Ising model on the fcc lattice, with J₁, J₂, J₃, Y and h

The infinite fcc lattice consists of the integer points (x, y, z) with x + y + z even, with metric R² = x² + y² + z². Each site has a spin σ = ±1, and H = Σ J σᵢσⱼ + Σ Y σᵢσⱼσₖσₗ − Σ h σᵢ, counting each pair once, with couplings labelled by symmetry class. Y acts on every image of the regular tetrahedron (0,0,0), (1,1,0), (1,0,1), (0,1,1) (2 per site).

class | R² | example | pairs per site
1 | 2 | (0,0,0) to (1,1,0) | 6
2 | 4 | (0,0,0) to (2,0,0) | 3
3 | 6 | (0,0,0) to (2,1,1) | 12

Bound the ground-state energy per site, E₀, for (J₁, J₂, J₃, Y, h) = (4, 1, −1, −1, 7), (5, 3, 1, −2, 6), (4, 2, −1, −1, 32), (−8, 5, 6, 3, 120) and (10, 10, 2, −1, 124).

With spatial averages M = ⟨σ⟩, C = ⟨σᵢσⱼ⟩ and U = ⟨σᵢσⱼσₖσₗ⟩, the energy per site is E = 6J₁C₁ + 3J₂C₂ + 12J₃C₃ + 2YU − hM. An inequality that holds in every state of a small cluster can be averaged over all the cluster's symmetry images. That makes it a linear constraint on these moments in any configuration, periodic or not. Below, a, b, c, … are the values on a cluster's sites, in order, and brackets give the classes of their pairs. Each step adds a constraint that the last optimum violates, and minimizes E again. The steps were picked from a wider search, with the final certificate known.

For (4, 1, −1, −1, 7), E = −7M + 24C₁ + 3C₂ − 12C₃ − 2U. Term by term, E ≥ −48 at the moments (M, C₁, C₂, C₃, U) = (1, −1, −1, 1, 1).
On the pair a (0,0,0), b (1,1,0) [in class 1], L₁ = ⟨(1−a)(1−b)⟩ = 1 − 2M + C₁ ≥ 0. It was −2 at the last optimum; now linear programming gives E ≥ −41 at (0, −1, −1, 1, 1).
On the equilateral triangle a (0,0,0), b (1,1,0), c (1,0,1) [all pairs in class 1], ⟨(a+b+c)²⟩ = 3 + 6C₁ ≥ 1, as the sum is odd, so L₂ = 1 + 3C₁ ≥ 0. It was −2; now E ≥ −82/3 at (1/3, −1/3, −1, 1, 1).
On (0,0,0), (2,0,0) [in class 2], L₃ = ⟨(1−a)(1−b)⟩ = 1 − 2M + C₂ ≥ 0. It was −2/3; now E ≥ −76/3 at (1/3, −1/3, −1/3, 1, 1).
On (2,0,0), (1,1,0), (0,−1,1) [ab in class 1; ac, bc in 3], (a+b−c)² ≥ 1 gives L₄ = 1 + C₁ − 2C₃ ≥ 0. It was −4/3; now E ≥ −52/3 at (1/3, −1/3, −1/3, 1/3, 1).
On the tetrahedron a (0,−1,−1), b (2,0,0), c (1,1,0), d (1,0,1) [bc, bd, cd in 1; ab, ac, ad in 3], ⟨(b+c+d−a−1)²⟩ = 5 − 4M + 6C₁ − 6C₃ ≥ 1, so L₅ = 2 − 2M + 3C₁ − 3C₃ ≥ 0. It was −2/3; now E ≥ −17 at (0, −1/3, −1, 1/3, 1).
On (0,0,0), (2,0,0), (1,2,1) [ab in 2; ac, bc in 3], (a+b−c)² ≥ 1 gives L₆ = 1 + C₂ − 2C₃ ≥ 0. It was −2/3; now E ≥ −78/5 at (1/5, −1/3, −3/5, 1/5, 1).
On the regular tetrahedron a (0,0,0), b (1,1,0), c (1,0,1), d (0,1,1) [all pairs in class 1], ⟨(a+b+c+d−1)²⟩ = 5 − 8M + 12C₁ ≥ 1, so L₇ = 1 − 2M + 3C₁ ≥ 0. It was −2/5; now E ≥ −15 at (0, −1/3, −1/3, 1/3, 1).
On a (1,−1,0), b (0,0,0), c (2,0,0), d (1,1,0), e (1,0,1) [ab, ac, ae, bd, be, cd, ce, de in 1; ad, bc in 2], ⟨(a+b+c+d+e)²⟩ = 5 + 16C₁ + 4C₂ ≥ 1, so L₈ = 1 + 4C₁ + C₂ ≥ 0. It was −2/3; now E ≥ −13 at (0, −1/3, 1/3, 1/3, 1).
The certificate is E + 13 = (3/2)L₄ + 3L₅ + (1/2)L₇ + 3L₈ + 2(1 − U), in which no term is negative. From above, a search of periodic cells suggests σ = −1 only where 2x + z ≡ 0, 1 mod 4 (4-site cell, chalcopyrite-like order). Per cell 16 of 24, 4 of 12 and 16 of 48 pairs are antiparallel, which matches the optimum, so E₀ = −13.
Relative to the ordering energy (a uniformly random configuration’s energy minus this one’s), 13, the gap went 269%, 215%, 110%, 95%, 33%, 31%, 20%, 15%, 0, and dropping one constraint reopens it to 3.8% (L₄), 4.6% (L₅) or 15% (L₈). Dropping just L₇ costs nothing. For general couplings the multipliers are (12J₁ − 24J₂ − 3h)/2 on L₄, 8J₂ + h − 4J₁ − 4J₃ on L₅, (8J₁ − 16J₂ + 8J₃ − h)/2 on L₇, 3J₂ on L₈ and −2Y on (1 − U). Varying h alone, the proof holds for 4 ≤ h ≤ 8.

For (5, 3, 1, −2, 6), E = −6M + 30C₁ + 9C₂ + 12C₃ − 4U. With L₁ to L₈, E ≥ −181/7 at (2/7, −1/7, −3/7, −1, 1).
On (1,2,−1), (0,0,0), (2,1,1) [all pairs in class 3], (a+b+c)² ≥ 1 gives L₉ = 1 + 3C₃ ≥ 0. It was −2; now E ≥ −125/7 at (2/7, −1/7, −3/7, −1/3, 1).
On the tetrahedron a (2,1,−1), b (0,0,0), c (0,2,0), d (2,1,1) [ad, bc in 2; ab, ac, bd, cd in 3], ⟨(a+b+c+d−1)²⟩ = 5 − 8M + 4C₂ + 8C₃ ≥ 1, so L₁₀ = 1 − 2M + C₂ + 2C₃ ≥ 0. It was −2/3; now E ≥ −115/7 at (1/7, −5/21, −1/21, −1/3, 1).
On a (0,0,0), b (2,0,0), c (1,1,0), d (1,0,1), e (0,1,1), add these lines, whose means follow the arrows:
  2(bc + bd) + ac + ad + ae + cd + ce + de → 10C₁
  2ab → 2C₂
  2be → 2C₃
  −acde → −U
Over 2⁵ states the least sum is −3, so L₁₁ = 3 + 10C₁ + 2C₂ + 2C₃ − U ≥ 0. It was −8/7; now E ≥ −13 at (5/16, −1/8, −3/8, 0, 1).
The certificate is E + 13 = 3L₁₀ + 3L₁₁ + (1 − U). Take σ = −1 only at (0,0,0), (1,1,0), (1,0,3), (0,1,3), with periods (2,2,0), (2,0,2), (0,2,2) (8-site cell). Per cell 24 of 48, 24 of 24 and 48 of 96 pairs are antiparallel, and the moments are (0, 0, −1, 0, 1), so E₀ = −13.
Relative to the ordering energy, 13, the gap went 99%, 37%, 26%, 0, and dropping one constraint reopens it to 15% (L₁₀) or 26% (L₁₁). The simpler choice of σ = −1 only where y ≡ 0 mod 2 (2-site cell, L1₀ order) has moments (0, −1/3, 1, −1/3, 1), so the certificate's nonzero term is L₁₀ = 4/3, and it lies 3·(4/3) = 4 above the lower bound.

For (4, 2, −1, −1, 32), E = −32M + 24C₁ + 6C₂ − 12C₃ − 2U. With L₁ to L₁₁, E ≥ −22 at (1/2, 0, 0, 1/3, 1).
On the regular tetrahedron a (0,0,0), b (1,1,0), c (1,0,1), d (0,1,1), add:
  −2(a + b + c + d) → −8M
  ab + ac + ad + bc + bd + cd → 6C₁
  −abcd → −U
Over 2⁴ states the least sum is −3, so L₁₂ = 3 − 8M + 6C₁ − U ≥ 0. It was −2; now E ≥ −56/3 at (1/3, −1/9, −1/3, 1/3, −1/3).
On a (1,0,−1), b (1,−1,0), c (0,0,0), d (2,0,0), e (0,1,1), f (2,1,1) [ab, ac, ad, bc, bd, ce, df in 1; cd, ef in 2; ae, af, be, bf, cf, de in 3], ⟨(a+b+c+d−e−f−1)²⟩ = 7 − 4M + 6C₁ + 4C₂ − 12C₃ ≥ 1, so L₁₃ = 3 − 2M + 3C₁ + 2C₂ − 6C₃ ≥ 0. It was −2/3; now E ≥ −18 at (1/2, 0, 0, 1/3, −1).
On the regular octahedron a (1,0,−1), b (1,−1,0), c (0,0,0), d (2,0,0), e (1,1,0), f (1,0,1) [ab, ac, ad, ae, bc, bd, bf, ce, cf, de, df, ef in 1; af, be, cd in 2], ⟨(a+b+c+d+e+f−3)²⟩ = 15 − 36M + 24C₁ + 6C₂ ≥ 1, so L₁₄ = 7 − 18M + 12C₁ + 3C₂ ≥ 0. It was −2; now E ≥ −52/3 at (2/3, 1/3, 1/3, 5/9, −1/3).
The certificate is E + 52/3 = (7/3)L₃ + (4/3)L₅ + 2L₁₂ + (4/3)L₁₃ + (1/3)L₁₄. Take σ = −1 only where 3x + 5y − z ≡ 0 mod 12 (6-site cell). Per cell 12 of 36, 6 of 18 and 16 of 72 pairs are antiparallel, which matches the optimum, so E₀ = −52/3.
Relative to the ordering energy, 52/3, the gap went 27%, 7.7%, 3.8%, 0, and dropping one constraint reopens it to 2.6% (L₃), 15% (L₁₂), 3.8% (L₁₃) or 3.8% (L₁₄). Dropping just L₅ costs nothing. As M = 2/3 − (11/12)L₃ − (2/3)L₅ + (1/3)L₁₃ + (1/12)L₁₄, any configuration within ε of E₀ has 2/3 − (1/2)ε ≤ M ≤ 2/3 + (1/4)ε.

For (−8, 5, 6, 3, 120), E = −120M − 48C₁ + 15C₂ + 72C₃ + 6U. With L₁ to L₁₄, E ≥ −159 at (1, 1, 1, 0, −1).
On (0,0,0), (2,1,1) [in class 3], L₁₅ = ⟨(1−a)(1−b)⟩ = 1 − 2M + C₃ ≥ 0. It was −1; now E ≥ −114 at (1/2, 1, 0, 0, −1).
On (0,0,0), (1,1,0), (−1,0,1) [ab, ac in 1; bc in 3], (b+c−a)² ≥ 1 gives L₁₆ = 1 − 2C₁ + C₃ ≥ 0. It was −1; now E ≥ −90 at (1/2, 1/2, 0, 0, −1).
On the centred triangle a (0,1,−1), b (−1,−1,0), c (0,0,0), d (1,0,1) [ac, bc, cd in 1; ab, ad, bd in 3], ⟨(a+b−c+d−1)²⟩ = 5 − 4M − 6C₁ + 6C₃ ≥ 1, so L₁₇ = 2 − 2M − 3C₁ + 3C₃ ≥ 0. It was −1/2; now E ≥ −87 at (1, 1, 1, 1, −1).
On the sites of L₁₂, add:
  −(ab + ac + ad + bc + bd + cd) → −6C₁
  3abcd → 3U
Over 2⁴ states the least sum is −3, so L₁₈ = 1 − 2C₁ + U ≥ 0. It was −2; now E ≥ −78 at (1/2, 1/3, 0, 0, −1/3).
On a (2,1,−1), b (0,0,0), c (1,1,0), d (0,2,0), e (2,1,1) [ac, bc, cd, ce in 1; ae, bd in 2; ab, ad, be, de in 3], ⟨(a+b−c+d+e−2)²⟩ = 9 − 12M − 8C₁ + 4C₂ + 8C₃ ≥ 1, so L₁₉ = 2 − 3M − 2C₁ + C₂ + 2C₃ ≥ 0. It was −1/6; now E ≥ −831/11 at (5/11, 3/11, 1/11, −1/11, −5/11).
On a (0,1,−1), b (2,1,−1), c (0,0,0), d (2,0,0), e (1,1,0), f (1,0,1), g (1,2,1) [ac, ae, bd, be, ce, cf, de, df, ef, eg in 1; ab, cd, fg in 2; ad, af, ag, bc, bf, bg, cg, dg in 3], ⟨(a+b+c+d−e+f+2g−3)²⟩ = 19 − 36M − 6C₁ + 8C₂ + 24C₃ ≥ 1, so L₂₀ = 9 − 18M − 3C₁ + 4C₂ + 12C₃ ≥ 0. It was −8/11; now E ≥ −981/13 at (7/13, 5/13, 3/13, 1/13, −3/13).
The certificate is E + 981/13 = (909/26)L₁₅ + (57/26)L₁₇ + 6L₁₈ + (189/13)L₁₉ + (3/26)L₂₀. Take σ = −1 only at (0,0,0), (−1,1,0), (2,2,0), (−1,0,1), (2,0,2), (1,0,3), with periods (3,3,0), (3,0,3), (0,3,3) (27-site cell). Per cell 48 of 162, 30 of 81 and 144 of 324 pairs are antiparallel, and the moments are (5/9, 11/27, 7/27, 1/9, −5/27), so −981/13 ≤ E₀ ≤ −679/9. The gap, (3/26)·(4/27) = 2/117, comes from L₂₀ = 4/27. The search did not close it.
Relative to the ordering energy, 679/9, the gap went 111%, 51%, 19%, 15%, 3.4%, 0.13%, 0.023%, and dropping one constraint widens it to 8.4% (L₁₅), 1.7% (L₁₇), 15% (L₁₈), 2.6% (L₁₉) or 0.13% (L₂₀). The simpler choice of σ = +1 everywhere has moments (1, 1, 1, 1, 1), so the certificate's nonzero term is L₂₀ = 4, and it lies (3/26)·4 = 6/13 above the lower bound.

For (10, 10, 2, −1, 124), E = −124M + 60C₁ + 30C₂ + 24C₃ − 2U. With L₁ to L₂₀, E ≥ −52 at (6/13, 5/39, −1/13, 0, 1/13).
On a (0,0,0), b (2,0,0), c (1,1,0), d (0,−1,1), e (2,−1,1), f (1,1,2) [ac, ad, bc, be in 1; ab, cf, de in 2; ae, af, bd, bf, cd, ce, df, ef in 3], ⟨(a+b+c+d+e+f−3)²⟩ = 15 − 36M + 8C₁ + 6C₂ + 16C₃ ≥ 1, so L₂₁ = 7 − 18M + 4C₁ + 3C₂ + 8C₃ ≥ 0. It was −40/39, but (1/3, 0, −1/3, 0, 1/3) still reaches −52.
On a (1,0,−1), b (1,−1,0), c (0,0,0), d (2,0,0), e (1,1,0), f (0,−1,1), g (1,0,1), k (0,1,1) [ab, ac, ad, ae, bc, bd, bf, bg, ce, cf, cg, ck, de, dg, eg, ek, fg, gk in 1; ag, be, cd, fk in 2; af, ak, bk, df, dk, ef in 3], ⟨(a+b+c+d+e+f+g+k−3)²⟩ = 17 − 48M + 36C₁ + 8C₂ + 12C₃ ≥ 1, so L₂₂ = 4 − 12M + 9C₁ + 2C₂ + 3C₃ ≥ 0. It was −2/3; now E ≥ −924/19 at (7/19, 2/19, −5/19, 0, 13/19).
On a (0,0,0), b (2,0,0), c (1,1,0), d (0,2,0), e (2,2,0), f (1,0,1), g (0,1,1), k (2,1,1), l (1,2,1), m (1,1,2), add:
  −5(a + b + c + d + e + m) − 6(f + g + k + l) → −54M
  ac + af + ag + bc + bf + bk + cd + ce + cf + cg + ck + cl + dg + dl + ek + el + fg + fk + fm + gl + gm + kl + km + lm → 24C₁
  2(fl + gk) + ab + ad + be + cm + de → 9C₂
  ak + al + am + bg + bl + bm + df + dk + dm + ef + eg + em → 12C₃
  −(acfg + bcfk + cdgl + cekl) → −4U
Over 2¹⁰ states the least sum is −21, so L₂₃ = 21 − 54M + 24C₁ + 9C₂ + 12C₃ − 4U ≥ 0. It was −28/19; now E ≥ −48 at (1/2, 1/6, 0, 1/6, 0).
The certificate is E + 48 = (102/7)L₃ + (2/7)L₁₂ + (3/7)L₂₁ + (36/7)L₂₂ + (3/7)L₂₃. Take σ = −1 only at (0,0,0), with periods (1,0,1), (1,2,−1), (−1,2,1) (4-site cell). Per cell 10 of 24, 6 of 12 and 20 of 48 pairs are antiparallel, which matches the optimum, so E₀ = −48.
Relative to the ordering energy, 48, the gap went 8.3%, 8.3%, 1.3%, 0, and dropping one constraint reopens it to 11% (L₃), 0.63% (L₂₁), 7.4% (L₂₂) or 1.3% (L₂₃). Dropping just L₁₂ costs nothing. As U = (12/7)L₃ + (6/7)L₁₂ + (15/28)L₂₁ + (3/7)L₂₂ − (13/28)L₂₃, any configuration within ε of E₀ has −(13/12)ε ≤ U ≤ 3ε.

The searches whose results were kept took 2 s.